Sobolev-type inequalities for a quartic potential on the line

(a) A particle on the line has H = −d²/dx² + V with V = 4x⁴ + |x|³ + 2x² (ħ²/2m = 1). E₀ is its lowest energy. Bound E₀ from below by integrals over the classically allowed region.
(b) E₀ is its lowest energy among odd states. The rest is as in (a).

Bounds are rounded outwards (lower ones down, upper ones up), and integrals are rounded up. Gaps and percentages come from the rounded numbers as printed.

(a) The ground state has no node, so work among even states. By symmetry all formulas are written for x > 0.

On the line, a well −v binds with energy at most κ², where κ^(2p − 1) = Cₚ∫vᵖ, C₁ = 1/2, C₂ = 3/16 and C₃ = 5/36 (Keller's sharp form of Sobolev's inequality). V increases, so with μ = V(R) it is at least μ − v, where v = μ − V on |x| < R and 0 elsewhere.

With x = Rs, μ − V = a(1 − s⁴) + b(1 − s³) + k(1 − s²), where a = 4R⁴, b = R³ and k = 2R². With Iₚ = ∫vᵖ over (0, R), E₀ ≥ μ − (2CₚIₚ)^(2/(2p − 1)).

I₁ = R(4a/5 + 3b/4 + 2k/3) = 16R⁵/5 + 3R⁴/4 + 4R³/3. At R = 0.6, with each term rounded up, that is at most 0.2489 + 0.0972 + 0.288 = 0.6341, so E₀ ≥ 4·0.6⁴ + 0.6³ + 2·0.6² − (0.6341)² > 1.052.

I₂ = R(32a²/45 + 27ab/20 + 128ak/105 + 9b²/14 + 7bk/6 + 8k²/15) = 512R⁹/45 + 27R⁸/5 + 2183R⁷/210 + 7R⁶/3 + 32R⁵/15. At R = 0.9, with each term rounded up, that is at most 4.41 + 2.33 + 4.98 + 1.25 + 1.26 = 14.23, so E₀ ≥ 4·0.9⁴ + 0.9³ + 2·0.9² − ((3/8)·14.23)^(2/3) > 1.919.

I₃ = R(128a³/195 + 113a²b/60 + 1984a²k/1155 + 2781ab²/1540 + 463abk/140 + 32ak²/21 + 81b³/140 + 67b²k/42 + 59bk²/40 + 16k³/35) = 8192R¹³/195 + 452R¹²/15 + 71831R¹¹/1155 + 757R¹⁰/28 + 193R⁹/7 + 59R⁸/10 + 128R⁷/35. At R = 1, with each term rounded up, that is at most 42.1 + 30.2 + 62.2 + 27.1 + 27.6 + 5.9 + 3.7 = 198.8, so E₀ ≥ 4 + 1 + 2 − ((5/18)·198.8)^(2/5) > 2.024.

Upper bound. The mean energy of any trial state is at least E₀. The state ψ = e^(−a²x²/2) has ⟨xⁿ⁺²⟩/⟨xⁿ⟩ = (n + 1)/(2a²) and ⟨x⟩ = 1/(√π·a), and kinetic energy a²/2. So ⟨H⟩ = a²/2 + 3/a⁴ + 1/(√π·a³) + 1/a², which has a minimum near a = 1.65, and a = 5/3 gives E₀ ≤ 25/18 + 243/625 + 27/(125√π) + 9/25 < 2.260.

So 2.024 ≤ E₀ ≤ 2.260, a gap of 11% of the zero-point energy. Numerically (uncertified) E₀ ≈ 2.2398. On the same scale the lower bounds 1.052, 1.919 and 2.024 miss it by 53%, 14% and 9.6%, and the upper by 0.90%.

(b) Writing ψ = xf(|x|) makes f a radial function in 3 dimensions, with ∇²f = f″ + 2f′/x and weight x². Below, x stands for |x|.

In the variable ln x, H ≥ μ says that the well x²(μ − V) binds with κ ≤ 1/2. V increases, so for μ = V(R) it is enough that Cₚ∫x^(2p − 1)(μ − V)ᵖ dx over (0, R) is at most (1/2)^(2p − 1).

With x = Rs, μ − V = a(1 − s⁴) + b(1 − s³) + k(1 − s²), where a = 4R⁴, b = R³ and k = 2R². Let Iₚ = ∫x^(2p − 1)(μ − V)ᵖ over (0, R).

I₁ = R²(a/3 + 3b/10 + k/4) = 4R⁶/3 + 3R⁵/10 + R⁴/2. At R = 0.85, with each term rounded up, that is at most 0.5029 + 0.1332 + 0.2611 = 0.8972, within the allowed 1, so E₀ ≥ 4·0.85⁴ + 0.85³ + 2·0.85² = 82943/20000 > 4.147.

I₂ = R⁴(a²/12 + 45ab/308 + 7ak/60 + 9b²/140 + 13bk/126 + k²/24) = 4R¹²/3 + 45R¹¹/77 + 419R¹⁰/420 + 13R⁹/63 + R⁸/6. At R = 0.85, with each term rounded up, that is at most 0.1897 + 0.0978 + 0.1965 + 0.0478 + 0.0455 = 0.5773, within the allowed 2/3, so E₀ ≥ 4·0.85⁴ + 0.85³ + 2·0.85² = 82943/20000 > 4.147.

I₃ = R⁶(8a³/315 + 1532a²b/23205 + 29a²k/560 + 179ab²/3120 + 155abk/1716 + ak²/28 + b³/60 + 73b²k/1848 + 269bk²/8580 + k³/120) = 512R¹⁸/315 + 24512R¹⁷/23205 + 10301R¹⁶/5460 + 6343R¹⁵/8580 + 601R¹⁴/924 + 269R¹³/2145 + R¹²/15. At R = 0.8, with each term rounded up, that is at most 0.0293 + 0.0238 + 0.0532 + 0.0261 + 0.0287 + 0.0069 + 0.0046 = 0.1726, within the allowed 9/40, so E₀ ≥ 4·0.8⁴ + 0.8³ + 2·0.8² = 2144/625 > 3.430.

Upper bound. The state f = e^(−a²x²/2) has ⟨xⁿ⁺²⟩/⟨xⁿ⟩ = (n + 3)/(2a²) and ⟨x⟩ = 2/(√π·a), and kinetic energy 3a²/2. So ⟨H⟩ = 3a²/2 + 15/a⁴ + 4/(√π·a³) + 3/a², which has a minimum near a = 1.76, and a = 7/4 gives E₀ ≤ 147/32 + 3840/2401 + 256/(343√π) + 48/49 < 7.594.

So 4.147 ≤ E₀ ≤ 7.594, a gap of 46% of the height above the bottom of the well. Numerically (uncertified) E₀ ≈ 7.5431. On the same scale the lower bounds 4.147, 4.147 and 3.430 miss it by 45%, 45% and 55%, and the upper by 0.67%.